Casimir bounds for Fe₁₂ as a triangular orthobicupola

All 12 sites are Fe³⁺ (s = 5/2). H = Σ J Sᵢ·Sⱼ over 24 bonds (model values, cm⁻¹):
J = 10 on the path 1–2–…–6, 1–6, 1–7, 1–10, 2–7, 2–10, 3–8, 3–11, 4–8, 4–11, 5–9, 5–12, 6–9, 6–12, 7–8, 7–9, 8–9, 10–11, 10–12, 11–12
Bound E₀, the lowest of its 2.2×10⁹ energies, by splitting H into solvable pieces.

Bounds, including those in the coupled state's steps, are rounded outwards (lower ones down, upper ones up). Gaps, the slack and its shares come from the printed numbers.

If H is a sum of pieces, E₀ is at least the sum of their lowest eigenvalues. S(A) sums the spins on the sites A, so S(A)² = Σ s(s+1) + 2Σ Sᵢ·Sⱼ. Two such spins of sizes a and b, coupled to c (written a ⊗ b → c), have S(A)·S(B) = [c(c+1) − a(a+1) − b(b+1)]/2. Images are under the 12 symmetries generated by (1 2)(3 6)(4 5)(8 9)(11 12), (7 10)(8 11)(9 12) and (1 4)(2 3)(5 6)(7 8)(10 11).

Minimizing each bond, E₀ ≥ −24×10×(5/2)×(5/2 + 1) = −2100. That would need S₁·S(2,6,7,10) = −4×8.75 = −35, below its minimum −27.5.

A star is a site with some of its neighbours. A linear program shares the couplings among stars:
  5 S₁·S(2,6,7,10) ≥ −5×(5/2)×(10 + 1) = −137.5 [6 images]
  5 S₇·S(1,2,8,9) ≥ −5×(5/2)×(10 + 1) = −137.5 [6 images]
Pairs in several pieces get their full J: 2×5 = 10 on 1–2, 1–6, 1–7, 7–8 (and pairs equivalent by symmetry). So E₀ ≥ −6×137.5 − 6×137.5 = −1650. No weights do better: ⟨Sᵢ·Sⱼ⟩ = −6.25 on 1–2, 1–7, 1–10, 2–7, 2–10, 3–4, 3–8, 3–11, 4–8, 4–11, 5–6, 5–9, 5–12, 6–9, 6–12; −8.75 on 1–6, 2–3, 4–5; −7.5 on 7–8, 7–9, 8–9, 10–11, 10–12, 11–12 obeys all such inequalities at this energy. But it makes S(7,8,9)² = 26.25 + 2×(−3×7.5) = −18.75, below its minimum 0.75.

Adding triangles:
  5 S₁·S(6,7,10) ≥ −5×(5/2)×(15/2 + 1) = −106.25 [6 images]
  2.5 S(1,2,7)² ≥ 2.5×(1/2)×(3/2) = 1.875; likewise S(1,2,10)², S(3,4,8)², S(3,4,11)², S(5,6,9)² and S(5,6,12)²
  5 S(7,8,9)² ≥ 5×(1/2)×(3/2) = 3.75; likewise S(10,11,12)²
Pairs in several pieces get their full J: 2×5 = 10 on 1–2, 1–6, 1–7 (and pairs equivalent by symmetry). Subtract the squares' s(s+1) terms, 75×8.75 = 656.25. So E₀ ≥ −6×106.25 + 6×1.875 + 2×3.75 − 656.25 = −1275. Bicliques such as S(1,2)·S(7,10) gain nothing.

S(A)², S(B)² and S(A)·S(B) commute, so mixed pieces are solvable too, bonded or not:
  −0.5 S(1,4)·S(5,6,9,12) + 1.1 S(5,6,9,12)² is least at 5 ⊗ 1 → 6: −0.5×5 + 1.1×2 = −0.3 [3 images]
  −0.55 S₁·S(2,3,8,9) + 0.175 S(2,3,8,9)² is least at 5/2 ⊗ 3 → 11/2: −0.55×7.5 + 0.175×12 = −2.025 [12 images]
  4.2 S₁·S(2,6,7,10) + 0.8 S(2,6,7,10)² is least at 5/2 ⊗ 6 → 7/2: 4.2×(−17.5) + 0.8×42 = −39.9 [6 images]
  −0.95 S(1,6)·S(7,8,9) + 0.3 S(1,6)² + 0.55 S(7,8,9)² is least at 0 ⊗ 1/2 → 1/2: −0.95×0 + 0.3×0 + 0.55×0.75 = 0.4125 [6 images]
  2.6 S₇·S(1,2,8,9) + 0.4 S(1,2,8,9)² is least at 5/2 ⊗ 8 → 11/2: 2.6×(−22.5) + 0.4×72 = −29.7 [6 images]
  −0.75 S₁·S₉ ≥ −0.75×(5/2)×(5/2) = −4.6875 [12 images]
  −5.4 S₇·S₁₀ ≥ −5.4×(5/2)×(5/2) = −33.75; likewise S₈·S₁₁ and S₉·S₁₂
Pairs in several pieces get their full J: 2×4.2 + 2.2 + 2×0.8 − 4×0.55 = 10 on 1–2; 1.6 − 0.5 − 2×0.55 = 0 on 1–3; 2×4.2 + 2×0.6 + 4×0.35 − 2×0.5 = 10 on 1–6; 4.2 + 2.6 + 2.2 + 1.6 + 0.35 − 0.95 = 10 on 1–7; 0.8 + 2×0.35 − 0.55 − 0.95 = 0 on 1–8; 1.6 + 0.8 + 0.35 − 0.5 − 0.55 − 0.75 − 0.95 = 0 on 1–9; 2×2.6 + 3×1.1 + 0.8 + 2×0.35 = 10 on 7–8; 2.2 + 2×1.6 − 5.4 = 0 on 7–10 (and pairs equivalent by symmetry). Subtract the squares' s(s+1) terms, 63.9×8.75 = 559.125. So E₀ ≥ −3×0.3 − 12×2.025 − 6×39.9 + 6×0.4125 − 6×29.7 − 12×4.6875 − 3×33.75 − 559.125 = −1156.95.

Any state's mean energy bounds E₀ from above. A collinear state with 3, 4, 6, 7, 10 down frustrates 1–2, 3–4, 5–9, 5–12, 8–9, 11–12 and gives −18×62.5 + 6×62.5 = −750. In a coupled state Sᵢ acts as gᵢS(A) (projection theorem), with g = 1 at first. Joining A to B adds the energy K times the product S(A)·S(B), where K = Σ J gᵢgⱼ over the bonds between them:
  Align S(2,8,11) to 15/2: g = 1/3.
  Align S(6,7,10) to 15/2: g = 1/3.
  Align S(9,12) to 5: g = 1/2.
  S₁ with S(6,7,10), 5/2 ⊗ 15/2 → 5: product (30 − 8.75 − 63.75)/2 = −21.25, K = 3×10×(1/3) = 10, energy −212.5; g scales by (8.75 − 21.25)/30 = −5/12 and 17/12.
  S(1,6,7,10) with S(9,12), 5 ⊗ 5 → 5: product (30 − 30 − 30)/2 = −15, K = 4×10×(17/36)×(1/2) = 85/9, energy −425/3; g scales by 1/2 and 1/2.
  S(1,6,7,9,10,12) with S₄, 5 ⊗ 5/2 → 15/2: product (63.75 − 30 − 8.75)/2 = 12.5, K = 0, energy 0; g scales by (30 + 12.5)/63.75 = 2/3 and 1/3.
  S(1,4,6,7,9,10,12) with S₅, 15/2 ⊗ 5/2 → 5: product (30 − 63.75 − 8.75)/2 = −21.25, K = 10×(1/3) + 10×(17/108) + 2×10×(1/6) = 445/54, energy < −175.11; g scales by (63.75 − 21.25)/30 = 17/12 and −5/12.
  S(1,4,5,6,7,9,10,12) with S₃, 5 ⊗ 5/2 → 15/2: product (63.75 − 30 − 8.75)/2 = 12.5, K = 10×(17/36) = 85/18, energy 2125/36; g scales by (30 + 12.5)/63.75 = 2/3 and 1/3.
  S(1,3…7,9,10,12) with S(2,8,11), 15/2 ⊗ 15/2 → 0: product (0 − 63.75 − 63.75)/2 = −63.75, K = 10×(−85/648)×(1/3) + 3×10×(1/3)×(1/3) + 2×10×(17/54)×(1/3) + 4×10×(289/1944)×(1/3) + 2×10×(17/108)×(1/3) > 8.0264, energy < −511.68.
So E₀ ≤ −212.5 − 425/3 − 175.11 + 2125/36 − 511.68 < −981.9, with S = 0.

method | certified E₀ | relative gap to −1066.9
24 bonds | ≥ −2100.0 | 96.8%
+ 132 stars | ≥ −1650.0 | 55%
+ 8 triangles | ≥ −1275.0 | 20%
+ 9 bicliques | ≥ −1275.0 | 20%
48 pieces as above | ≥ −1157.0 | 8.4%
best mixed pieces found on pairs, ≤ 6 connected sites, stars or bicliques (<0.1 s) | ≥ −1154.8 | 8.2%
SDP, ⟨O†O⟩ ≥ 0 for O linear in the spins (10 moments, <0.1 s) | ≥ −1304.9 | 22%
SDP, O quadratic (236 moments, 0.2 s) | ≥ −1077.2 | 0.97%
collinear | ≤ −750.0 | 30%
coupled | ≤ −981.9 | 8.0%
matrix-product state (80 multiplets kept, S = 0, 2 s) | ≤ −1066.9 | 0

Uncertified ⟨Sᵢ·Sⱼ⟩, averaged over images, in the matrix-product state (coupled state in brackets): 3.59 (1.78) on 1–2, −7.19 (−7.08) on 1–6, −6.23 (−5.18) on 1–7, −3.53 (−3.35) on 7–8. The last split's slack, −1066.9 + 1156.95 = 90.05, divides among its pieces by how far their means in that state (from unrounded correlations) exceed their minima:
piece | mean | minimum | share with images
−0.95 S(1,6)·S(7,8,9) + 0.3 S(1,6)² + 0.55 S(7,8,9)² | 5.3 | 0.4125 | 33%
−0.5 S(1,4)·S(5,6,9,12) + 1.1 S(5,6,9,12)² | 5.0 | −0.3 | 18%
−0.75 S₁·S₉ | −3.64 | −4.6875 | 14%
4.2 S₁·S(2,6,7,10) + 0.8 S(2,6,7,10)² | −38.1 | −39.9 | 12%
2.6 S₇·S(1,2,8,9) + 0.4 S(1,2,8,9)² | −28.06 | −29.7 | 11%
−0.55 S₁·S(2,3,8,9) + 0.175 S(2,3,8,9)² | −1.28 | −2.025 | 10%
−5.4 S₇·S₁₀ | −32.85 | −33.75 | 3%
Rounding makes the shares total 101%.